A copper complex with 4 nuclei, in a field

An electron spin 1/2 has H = 100 Sᶻ + Σ A S·I (model values, MHz) with 1 × ⁶³Cu (I = 3/2, A = 50), 2 × ¹H (I = 1/2, A = 20) and 1 × ¹H (I = 1/2, A = 3). Bound the lowest energy E at M = Sᶻ + Σ Iᶻ = 1/2 and 3/2.

Bounds are rounded outwards (lower ones down, upper ones up), and the pieces' minima and the coefficients in Hψ/ψ are rounded down. Gains and percentages come from the printed bounds.

A star of bonds has no sign problem, so by Perron–Frobenius each group's total spin K is maximal in the lowest state, K = (3/2, 1, 1/2). Give each a piece A S·K + βSᶻ − μm, with m = Sᶻ + Kᶻ. These sum to H − μM if Σβ = 100 + 2μ, and then E ≥ μM + the sum of their minima. Their lower Breit–Rabi levels are −A/4 − μm − ½√(A²(K+½)² + 2Aβm + β²), or AK/2 ± β/2 − μm in the stretched states m = ±(K+½). With μ = 0, β = (68, 28, 4) gives E ≥ −85.685 − 28.686 − 3.250 = −117.621 at every M.

Barta's bound is E ≥ min Hψ/ψ for any ψ > 0, with the off-diagonal elements made negative. View a group as 2K qubits with n up, and take ψ = Π zⁿ. To the diagonal energy, flip-flops add −Σ|A|z(2K − n)/2 with the electron up, and −Σ|A|n/(2z) with it down.

M = 1/2. The basis state Sᶻ = −1/2, Kᶻ = (3/2, 0, −1/2) gives E ≤ −(100 + 50×3/2 − 3×1/2)/2 = −86.75. With μ = −8 the minima are:
  A = 50, β = 52, at m = 1: −12.5 + 8 − ½√(100² + 5200 + 52²) ≥ −71.403
  A = 20, β = 38, at m = −1/2: −5 − 4 − ½√(30² − 760 + 38²) ≥ −28.900
  A = 3, β = −6, at m = −1 (stretched): 0.75 + 3 − 8 ≥ −4.250
So E ≥ −71.403 − 28.900 − 4.250 − 4 = −108.553. With z = (2, 6.5, 1), Hψ/ψ is at least:
  electron up, Σn = 3: −279.75 + 75n₁ + 75n₂ + 3n₃, least at (2, 0, 1): −126.75
  electron down, Σn = 4: −1.75 − 37.5n₁ − 11.539n₂ − 3n₃, least at (3, 1, 0): −125.789
So E ≥ −126.75 by Barta. Diagonalizing 11 states certifies [−100.7474, −100.7473], with ⟨Kᶻ⟩ ≈ (1.31, 0.10, −0.50).

M = 3/2. The basis state Sᶻ = −1/2, Kᶻ = (3/2, 1, −1/2) gives E ≤ −(100 + 50×3/2 + 20×1 − 3×1/2)/2 = −96.75. With μ = −3 the minima are:
  A = 50, β = 66, at m = 1: −12.5 + 3 − ½√(100² + 6600 + 66²) ≥ −81.881
  A = 20, β = 28, at m = 1/2: −5 + 1.5 − ½√(30² + 560 + 28²) ≥ −27.186
  A = 3, β = 0, at m = −1 (stretched): 0.75 + 0 − 3 ≥ −2.250
So E ≥ −81.881 − 27.186 − 2.250 − 4.5 = −115.817. With z = (3.38, 9.96, 1), Hψ/ψ is at least:
  electron up, Σn = 4: −452.45 + 109.5n₁ + 109.6n₂ + 3n₃, least at (3, 0, 1): −120.95
  electron down, Σn = 5: −1.75 − 32.397n₁ − 11.005n₂ − 3n₃, least at (3, 2, 0): −120.951
So E ≥ −120.951 by Barta. Diagonalizing 8 states certifies [−108.2069, −108.2068], with ⟨Kᶻ⟩ ≈ (1.44, 0.99, −0.50).

Each bound's distance from the upper end of E's enclosure, relative to that end's gain below the basis state. The last two bounds optimize a log ψ that is quadratic in the n's:
M | gain | pieces | Barta | quadratic, lower | quadratic, upper
1/2 | 13.9973 | 56% | 186% | −101.22 (3.4%) | −100.7463 (<0.01%)
3/2 | 11.4568 | 66% | 111% | −108.2069 (<0.01%) | −108.2068 (<0.01%)